Sum-rule bounds on the polarizability of HAlN⁻

HAlN⁻ is linear, in the order H–Al–N along z. It has Al–H = 1.62 Å and Al–N = 1.69 Å. Ĥ is the Coulomb Hamiltonian of 8 electrons (14 more are frozen) in 8 orbitals: 6σ² 7σ² 2π⁴ of Hartree–Fock (RHF) in aug-cc-pVDZ, and the 4 virtual combinations spanning their coupled response to an electric field along z. Its rounded integrals define a finite-basis problem, not the continuum one. Energies are in Eh, with totals counted from E(RHF) = −296.814 Eh. The Fock levels are 6σ −0.340 (58% on H), 7σ −0.152 (73% on N), 2π −0.077 (72% on N), v₁ 0.268, v₂ 0.279 and v₃ 0.383. Percentages are uncertified weights of orbitals on atoms and, below, of vectors in excitations i → a of the RHF determinant (only the largest are listed).

ψ is the lowest of 492 ¹A₁ states (in C₂v). An excited state n, at ω above it, has strength s = |⟨n|Z|ψ⟩|², where Z sums the electrons' coordinates. Bound α_zz = 2Σs/ω in atomic units, from the sums m_k = Σsωᵏ, which are expectation values in ψ, and a sharp floor under ω. Bounds are rounded outwards. Widths are taken from the printed bounds; other table entries, intermediate steps and diagnostics use unrounded values.

Z takes ψ into 491 excited ¹A₁ states, as 51% 2π → v₂, 33% 7σ → v₁ and 8.3% 6σ → v₁. The lowest (95% 2π → v₂) has ω ≥ Δ = 0.155. Both ψ and Δ come from an untimed diagonalization, and are then verified. The sums are m₀ = 11.6056, m₁ = 2.95343, m₂ = 0.829660 and m₃ = 0.285198. Putting every ω at Δ gives Unsöld's α_zz ≤ 2m₀/Δ = 23.211/0.155 ≈ 150. The mean is a₁ = m₁/m₀ = 0.25448, so by convexity α_zz ≥ 23.211/0.25448 ≈ 91.2. With the variance b₁² = m₂/m₀ − a₁² ≈ 0.006726, the worst case is a 2×2 matrix with elements a₁, b₁ and a* that has one level at Δ. That needs a* = 0.155 + 0.006726/(0.25448 − 0.155) ≈ 0.2226, so α_zz ≤ 23.211/(0.25448 − 0.006726/0.2226) ≈ 103.5. From m₃ the true element is a₂ ≈ 0.6943, and 23.211/(0.25448 − 0.006726/0.6943) ≈ 94.8 is a lower bound again. In general the sums through m_2k fix k Lanczos steps, and α_zz = 2m₀/(a₁ − b₁²/(a₂ − b₂²/…)). As the derivatives of 1/ω alternate in sign, this is too low when cut off after a_k (Gauss), and too high when closed by the a* that puts a pole at Δ (Radau):
k | a_k | b_k | a* | α_zz ≥ | ≤ | width/middle
1 | 0.2545 | 0.08201 | 0.2226 | 91.2 | 103.5 | 13%
2 | 0.6943 | 0.3922 | 0.4811 | 94.8 | 98.2 | 3.5%
3 | 1.151 | 0.4566 | 0.4664 | 95.72 | 96.58 | 0.89%
4 | 1.300 | 0.5021 | 0.4572 | 95.91 | 96.12 | 0.22%
5 | 1.378 | 0.7900 | 0.8326 | 95.950 | 96.026 | 0.079%
6 | 2.110 | 1.136 | 1.164 | 95.964 | 95.998 | 0.035%
7 | 2.580 | 1.286 | 1.323 | 95.971 | 95.987 | 0.017%

The 7 steps take 3 ms. At k = 2, Gauss puts the rounded strengths 11.24 at 0.240 and 0.37 at 0.709, and Radau 2.52 at 0.155, 8.99 at 0.275 and 0.09 at 1.000. The uncertified spectrum's main lines are 0.455 at 0.186 (58% 2π → v₂), 9.57 at 0.230 (54% 7σ → v₁) and 1.25 at 0.380 (83% 6σ → v₁). Radau's pole at Δ gives 33% of its bound, but that level is dark. The upper side has 65% of the unrounded slack. The oscillator strengths sum to 2m₁ = 5.91, against 8 active electrons.

For comparison, coupled Hartree–Fock with all electrons and all of aug-cc-pVDZ gives α_zz = 84.6 (uncertified). At a frequency ν < 0.155, 2/ω becomes 1/(ω − ν) + 1/(ω + ν). At k = 7, the ν² coefficient of α_zz lies in [1765.7, 1773.0], and α_zz(ν) in:
ν | k = 1 | k = 2 | k = 7
0.046 | [94.2, 110.3] | [98.4, 103.2] | [99.865, 99.902]
0.093 | [105, 142] | [111, 125] | [114.29, 114.52]
0.14 | [130, 382] | [143, 266] | [151.7, 156.4]

Changing Al–N from 1.69 Å, with new orbitals:
Al–N | Δ | m₀ | a₁ | b₁ | α_zz at k = 1 | at k = 7
1.50 Å | 0.165 | 10.47 | 0.2540 | 0.0837 | [82.4, 93.0] | [87.2704, 87.2794]
2.00 Å | 0.200 | 12.19 | 0.2478 | 0.0980 | [98.3, 109.0] | [106.074, 106.084]
2.70 Å | 0.135 | 11.40 | 0.2266 | 0.0745 | [100, 116] | [105.968, 106.004]

So α_zz is higher at 2.00 Å than at any other value shown.